One electron on the bare nuclei of C₃H₃Cl (SMILES C#CCCl)

The 7 nuclei of C₃H₃Cl are fixed by this idealized Z-matrix, in bohr and degrees:
C1
C2 C1 2.25
C3 C2 2.75 C1 180
Cl4 C3 3.35 C2 109
H5 C1 2 C2 180
H6 C3 2.05 C2 111 Cl4 −120
H7 C3 2.05 C2 111 Cl4 120
One nonrelativistic electron in ℝ³ has H = −½Δ − Σ Zᵢ/rᵢ in atomic units. We enclose the deepest levels of this ion, C₃H₃Cl³⁷⁺.

Bounds are rounded outwards (lower ones down, upper ones up). Percentages come from the printed numbers.

Near a nucleus Z, the other 6 attract by Φ + U₁ + U₂ + …, where the multipole Uₗ has the angular mean square (Mₗrˡ)²/(2l+1), so M₁ is the field. Its 1s level should be near e = −Z²/2 − Φ. Distances are shown rounded, but all sums use them unrounded.
Cl4: Φ = 6/6.87 + 6/4.98 + 6/3.35 + 1/8.69 + 2×1/4.46 ≈ 4.434, so e ≈ −148.934. The fields, 0.53 from C3, 0.24 from C2, 0.13 from C1, 0.050 from H6 and 2 more, combine to M₁ = 0.954; M₂ = 0.216 and M₃ = 0.053.

Cutting space into disjoint balls and their exterior, with Neumann conditions, lowers every level. For a nucleus alone in a ball of radius d, the slopes of hydrogen's regular s and p solutions at Zd give floors, in units of Z²: Cl (d = 0.9) has its first two levels above −0.501×289 and −0.126×289; C (d = 0.7) has no level under −0.522×36; H (d = 0.6) has no level under −2.557. In Cl4's ball the others attract by at most Σ Z/(distance − 0.9) ≈ 6/5.97 + 6/4.08 + 6/2.45 + 1/7.79 + 2×1/3.56, which rounds up to 5.7. The exterior's potential is harmonic, so it is lowest on some ball's surface. For each ball, here are that attraction, the floors under its first two levels, and the floor under the potential on its surface.
ball | others | first | second | surface
C1 | 9.2 | −28.0 | – | −17.8
C2 | 11.7 | −30.5 | – | −20.3
C3 | 12.4 | −31.2 | – | −21.0
Cl4 | 5.7 | −150.5 | −42.2 | −24.6
H6 (the worst H) | 12.0 | −14.6 | – | −13.7
So at most one level lies under ρ = −42.2, set by Cl4's second level, and the ground energy is at least −150.5, against −722 for the united atom. The balls tried give no ρ a full hartree above the 1s levels of C, so those aren't enclosed.

With that count, Temple's lower bound lies about σ²/(−42.2 − e) under the energy of a trial function with variance σ². A plain 1s has σ² ≈ M₁²/Z² + 9M₂²/2Z⁴ + 45M₃²/Z⁶. The factor 1 + Σ Uₗ(1/(lZ²) + r/((l+1)Z)), over l ≤ L, cancels those multipoles and gains about 9M₁²/4Z⁴ + 15M₂²/2Z⁶ + 525M₃²/8Z⁸.
Cl4: σ² ≈ 0.954²/289 + 0.216²/18560 + 0.053²/536390 ≈ 0.0032, and with every remainder bounded it is at most 0.0032, costing 0.0032/107 = 3.0×10⁻⁵. Polarizing gains 2.5×10⁻⁵ + 1.4×10⁻⁸ + 2.6×10⁻¹¹, and leaves σ² ≤ 2.7×10⁻⁶, 1.1×10⁻⁸, 4.4×10⁻⁹ for L = 1, 2, 3.

Temple's and Ritz's bounds take 80 ms of interval arithmetic. The table has the level's enclosure without polarization, its widths before rounding as L grows, and the best enclosure.
level | near | L=0 | widths at L=1, 2, 3 | best | width/Φ
1 | Cl4 | [−148.933897, −148.933866] | 2×10⁻⁸, 1×10⁻¹⁰, 5×10⁻¹¹ | [−148.933891427, −148.933891426] | 2×10⁻⁸%

To more digits Cl4's e is in [−148.9338669, −148.9338668], so level 1 lies between 2.45×10⁻⁵ and 2.47×10⁻⁵ below it. The balls' −150.5 was 1.1% too low.